A parabolic quantum dot with Rashba coupling and an exchange field

An electron in the continuum plane has H = ½π² + ½r² + (σ_xπ_y − σ_yπ_x) + σ_z, with π = p, Pauli matrices σ and ħ = m = e = 1. Enclose E, the lowest level with J = L_z + σ_z/2 = −3/2.

Bounds, including intermediate ones, are rounded outwards (lower ones down, upper ones up). Relative gaps and percentages come from the printed numbers.

With n₊ and n₋ circular quanta, L_z = n₊ − n₋ and the energy is 1 + n₊ + n₋ + σ_z. The coupling raises n₊ while turning ↑ to ↓, with the squared element (n₊ + 1), and raises n₋ while turning ↓ to ↑, with (n₋ + 1). The sector is a chain with energies aᵢ and bonds bᵢ from i to i + 1:
i | n₊, n₋, spin | aᵢ | bᵢ²
0 | 0, 1, ↓ | 1 | 2
1 | 0, 2, ↑ | 4 | 1
2 | 1, 2, ↓ | 3 | 3
3 | 1, 3, ↑ | 6 | 2
4 | 2, 3, ↓ | 5 | 4
5 | 2, 4, ↑ | 8 | 3
6 | 3, 4, ↓ | 7 | 5
7 | 3, 5, ↑ | 10 | 4

Read as a gauge field, the coupling costs 1, and the diamagnetic inequality gives H ≥ 1 − 1 − 1 = −1.

Cutting the chain gives upper bounds. For lower bounds, Cauchy–Schwarz trades each bond b of the tail for shifts −w and −b²/w of its two sites. If the tail then stays above ε, there are at most as many levels below ε as negative pivots dᵢ = aᵢ − ε − bᵢ²/dᵢ₊₁.

Keep 3 sites, with w alternating between 0.59 and 0.5 from b₂ on. Site 3 becomes 6 − 0.5 − 3/0.59 ≥ 0.415, and site 4 becomes 5 − 0.59 − 2/0.5 ≥ 0.410. Every two sites these rise by 0.31 and 0. At ε = 0.364:
  d₂ = 2.636 − 0.59 ≈ 2.046
  d₁ = 3.636 − 1/2.046 ≈ 3.14724
  d₀ = 0.636 − 2/3.14724 ≈ 0.00052
With no negative pivots, E ≥ 0.364. The plain cut at ε = 0.382 has
  d₂ = 2.618
  d₁ = 3.618 − 1/2.618 ≈ 3.23603
  d₀ = 0.618 − 2/3.23603 ≈ −0.000041
With one negative pivot, E ≤ 0.382.

Keep 6 sites, with w alternating between 0.5 and 0.55 from b₅ on. Site 6 becomes 7 − 0.55 − 3/0.5 ≥ 0.450000, and site 7 becomes 10 − 0.5 − 5/0.55 ≥ 0.409090. Every two sites these rise by 0 and 0.18. At ε = 0.364681:
  d₅ = 7.635319 − 0.5 ≈ 7.135319
  d₄ = 4.635319 − 4/7.135319 ≈ 4.0747274
  d₃ = 5.635319 − 2/4.0747274 ≈ 5.1444886
  d₂ = 2.635319 − 3/5.1444886 ≈ 2.0521707
  d₁ = 3.635319 − 1/2.0521707 ≈ 3.1480301
  d₀ = 0.635319 − 2/3.1480301 ≈ 0.0000011
With no negative pivots, E ≥ 0.364681. The plain cut at ε = 0.364701 has
  d₅ = 7.635299
  d₄ = 4.635299 − 4/7.635299 ≈ 4.11141644
  d₃ = 5.635299 − 2/4.11141644 ≈ 5.14884864
  d₂ = 2.635299 − 3/5.14884864 ≈ 2.05264447
  d₁ = 3.635299 − 1/2.05264447 ≈ 3.14812257
  d₀ = 0.635299 − 2/3.14812257 ≈ −0.00000028
With one negative pivot, E ≤ 0.364701.

In exact arithmetic, with gaps relative to the oscillator energy 1:
sites | first w | lower | upper | relative gap | seconds
1 | 0.64 | 0.35 | 1.01 | 0.66 | 0.03
2 | 0.5 | 0.362 | 0.439 | 0.077 | 0.04
3 | 0.59 | 0.364 | 0.382 | 0.018 | 0.04
4 | 0.5 | 0.3646 | 0.3666 | 0.0020 | 0.04
5 | 0.57 | 0.36467 | 0.36494 | 2.7e-4 | 0.04
6 | 0.5 | 0.364681 | 0.364701 | 2.0e-5 | 0.04
8 | 0.5 | 0.364682137 | 0.364682232 | 9.5e-8 | 0.05

The eigenstate's weights on sites 0 to 5 are about 0.7963, 0.1607, 0.0381, 0.0043, 5.2e-4 and 4.1e-5 (uncertified). They give ⟨σ_z⟩ ≈ −0.670. Second-order perturbation theory from site 0 gives 1 − 2/3 ≈ 0.3333, which is below the best lower bound by 3.1% of 1.

The lowest level at six values of J:
J | without the coupling | lower | upper
3/2 | 2 | 0.78216 | 0.78217
1/2 | 1 | 0.13628 | 0.13629
−1/2 | 0 | −0.35251 | −0.35250
−3/2 | 1 | 0.36468 | 0.36469
−5/2 | 2 | 1.12069 | 1.12070
−7/2 | 3 | 1.90257 | 1.90258
Of these, J = −1/2 is the lowest.